Bounds on the spin states of a tetrahedron of two-orbital ions with four electrons

The cluster has eight orbitals and four electrons, with model parameters in eV:
- ions A, C and D: orbitals a and b at ε = 0, with a raised by 0.3; U = 4, J = 0.8
- ion B: orbitals a and b at ε = 0, with a raised by 0.3; U = 4, J = 0.8
Each atom has Σ εᵢnᵢ + U Σ nᵢ↑nᵢ↓, plus Kanamori's (U − 5J/2)nᵢnⱼ − 2J Sᵢ·Sⱼ + J(c†ᵢ↑c†ᵢ↓cⱼ↓cⱼ↑ + h.c.) for each pair of its orbitals. The hopping −t Σσ (c†ᵢσ cⱼσ + h.c.) has t = 0.8 for A(a)–B(a), B(a)–C(a), C(a)–D(a), A(a)–D(a), A(a)–C(a) and B(a)–D(a); t = 0.4 for A(b)–B(b), B(b)–C(b), C(b)–D(b), A(b)–D(b), A(b)–C(b) and B(b)–D(b).

E(S) is this finite model's lowest energy with total spin S. Which spin is lowest, and how much of the Hilbert space does a proof need?

Bounds are rounded outwards (lower ones down, upper ones up, after a tiny safety margin that can shift even round values). Unless stated otherwise, differences and percentages come from the printed numbers.

Write n(s) for an atom with n electrons and spin s. The atomic multiplets used below are
- A, C and D: 0(0) at 0; 1(1/2) at 0 and 0.3; 2(1) at 1.9; 2(0) at 3.446, 3.5 and 5.154; 3(1/2) at 8.3 and 8.6
- B: 1(1/2) at 0 and 0.3; 2(1) at 1.9; 2(0) at 3.5

Sort the states of spin S into classes by the multiplet on each atom, merging classes that differ by a symmetry of the bond pattern. If a state's parts have lengths xₖ, then ⟨H⟩ ≥ Σ fₖxₖ² − 2Σ τₖₗxₖxₗ, where fₖ is class k's atomic energy and τₖₗ, for l < k, is the norm of the hopping between two classes. So this comparison matrix's lowest eigenvalue bounds E(S) from below. H also conserves the parity of the electron count in each of {A(a), B(a), C(a), D(a)} and {A(b), B(b), C(b), D(b)}, so each parity sector can have its own matrix, and E(S) is at least the least of their bounds. Numerically a lowest state lies in (even, even) for S = 0 and 1 and (odd, odd) for S = 2. There the matrix has 17 classes for S = 0, 13 classes for S = 1 and four classes for S = 2, of which the table lists the main ones. Hopping within a class lowers f by the amount shown.

class | A B C D | f | τ to earlier rows, S = 0 | τ to earlier rows, S = 1 | τ to earlier rows, S = 2 | x² at the bound, S = 0 | true weight
1 | 1(1/2) 1(1/2) 1(1/2) 1(1/2) | 0.3 | no such state | no such state | – | – | –
2 | 1(1/2) 1(1/2) 1(1/2) 1(1/2) | 0.6 | – | – | no such state | 0.253 | 0.268
3 | 1(1/2) 1(1/2) 1(1/2) 1(1/2) | 1.2 | – | – | no such state | 0.018 | <10⁻⁵
4 | 2(1) 1(1/2) 1(1/2) 0(0) | 1.9 | no such state | no such state | 1.74 to 1, 1.91 within | – | –
5 | 2(1) 1(1/2) 1(1/2) 0(0) | 2.2 | 2.08 to 2, 1.80 within | 1.92 to 2, 1.95 within | no such state | 0.328 | 0.424
6 | 2(0) 1(1/2) 1(1/2) 0(0) | 3.446 | 0.911 to 2, 0.789 to 5, 1.01 within | 0.911 to 2, 0.789 to 5, 0.885 within | no such state | 0.046 | 0.036
7 | 2(0) 1(1/2) 1(1/2) 0(0) | 3.8 | 1.91 to 2, 1.04 to 5, 0.456 to 6, 1.47 within | 1.50 to 2, 0.825 to 5, 0.456 to 6, 1.47 within | no such state | 0.113 | 0.077
8 | 2(1) 2(1) 0(0) 0(0) | 3.8 | 2.40 to 5 | 2.12 to 5 | no such state | 0.040 | 0.059
9 | 2(0) 1(1/2) 1(1/2) 0(0) | 4.046 | 0.658 to 2, 1.58 to 3, 0.569 to 5, 0.329 to 7, 1.79 within | 0.658 to 2, 1.29 to 3, 0.569 to 5, 0.329 to 7, 1.25 within | no such state | 0.055 | 0.031
10 | 2(0) 1(1/2) 1(1/2) 0(0) | 5.154 | 1.32 to 2, 1.14 to 5, 0.375 to 6, 0.658 to 7, 0.896 within | 1.32 to 2, 1.14 to 5, 0.375 to 6, 0.658 to 7, 0.626 within | no such state | 0.048 | 0.047
11 | 2(1) 2(0) 0(0) 0(0) | 5.4 | no such state | 1.70 to 5, 1.70 to 7 | no such state | – | –
12 | 2(0) 1(1/2) 1(1/2) 0(0) | 5.754 | 0.456 to 2, 2.28 to 3, 0.395 to 5, 0.228 to 7, 0.749 to 9, 2.03 within | 0.456 to 2, 1.86 to 3, 0.395 to 5, 0.228 to 7, 0.749 to 9, 1.77 within | no such state | 0.029 | 0.009
13 | 3(1/2) 1(1/2) 0(0) 0(0) | 8.3 + 0.3 = 8.6 | 0.693 to 5, 0.400 to 7, 0.693 to 8, 1.32 to 9, 0.911 to 12, 1.60 within | 0.693 to 5, 0.400 to 7, 0.566 to 8, 1.14 to 9, 0.566 to 11, 0.789 to 12, 1.60 within | no such state | 0.015 | 0.012
14 | 3(1/2) 1(1/2) 0(0) 0(0) | 8.6 = 8.6 | 1.39 to 5, 0.456 to 6, 0.800 to 7, 1.39 to 8, 0.658 to 10, 0.800 within | 1.39 to 5, 0.395 to 6, 0.800 to 7, 1.13 to 8, 0.569 to 10, 1.13 to 11, 0.800 within | no such state | 0.021 | 0.024
the rest | … | … | … | … | … | 0.034 | 0.013

With their entries unrounded, the whole matrices' lowest eigenvalues are at least −4.462, −4.083 and −1.605. Next, keep all states below a cut in f. Alone they give an upper bound. Keeping their coupling to the rest, whose own block is replaced by floors from its comparison matrix, gives a lower bound. For S = 0 the cuts keep 30, 80, 230, 326 and 332 of 336 states. The last row is a verified diagonalization, and the others took 0.9 s in all.

method | E(0) | E(1) | E(2)
classes by charge alone | ≥ −4.621 | ≥ −3.841 | ≥ −2.618
classes by multiplet | ≥ −4.462 | ≥ −4.083 | ≥ −2.171
classes by multiplet and parity | ≥ −4.462 | ≥ −4.083 | ≥ −2.171
cut at 1 eV | [−4.462, 0.001] | [−4.083, 0.001] | [−2.171, 0.001]
cut at 3 eV | [−4.462, −1.580] | [−3.037, −1.429] | [−1.462, −1.461]
cut at 6 eV | [−3.905, −3.368] | [−2.793, −2.549] | [−1.462, −1.461]
cut at 10 eV | [−3.856, −3.826] | [−2.781, −2.780] | [−1.462, −1.461]
cut at 16 eV | [−3.856, −3.848] | [−2.781, −2.780] | [−1.462, −1.461]
all states | [−3.8555, −3.8554] | [−2.7809, −2.7808] | [−1.4613, −1.4612]

For S = 0 the multiplet bound in the sector shown misses the last row's upper end by 0.6066 eV, or 16% of |E(0)|, which measures the gain from hopping. Making the true state's couplings between classes all negative accounts for 8% of the unrounded slack; that part is interference around loops of classes. Finer classes needn't help: for S = 1, splitting the charge classes by multiplet lowers the bound. The ground state is a singlet, and the triplet is 1074.5 to 1074.7 meV higher. Given its upper bound, the rows down to classes by charge alone already exclude the other spins shown.

With every hopping scaled, the bound by multiplet and parity and a numerical eigenvector give these brackets.

factor | E(0) | E(1) | E(2) | width/|E(0)|
0.25 | [−0.043, −0.030] | [−0.0272, −0.0207] | [−0.00001, 0.00001] | 43%
0.5 | [−1.085, −0.852] | [−0.930, −0.456] | [−0.307, −0.250] | 27%
1.5 | [−8.197, −7.163] | [−7.507, −5.373] | [−4.203, −2.801] | 14%
2 | [−12.067, −10.583] | [−11.013, −8.053] | [−6.273, −4.173] | 14%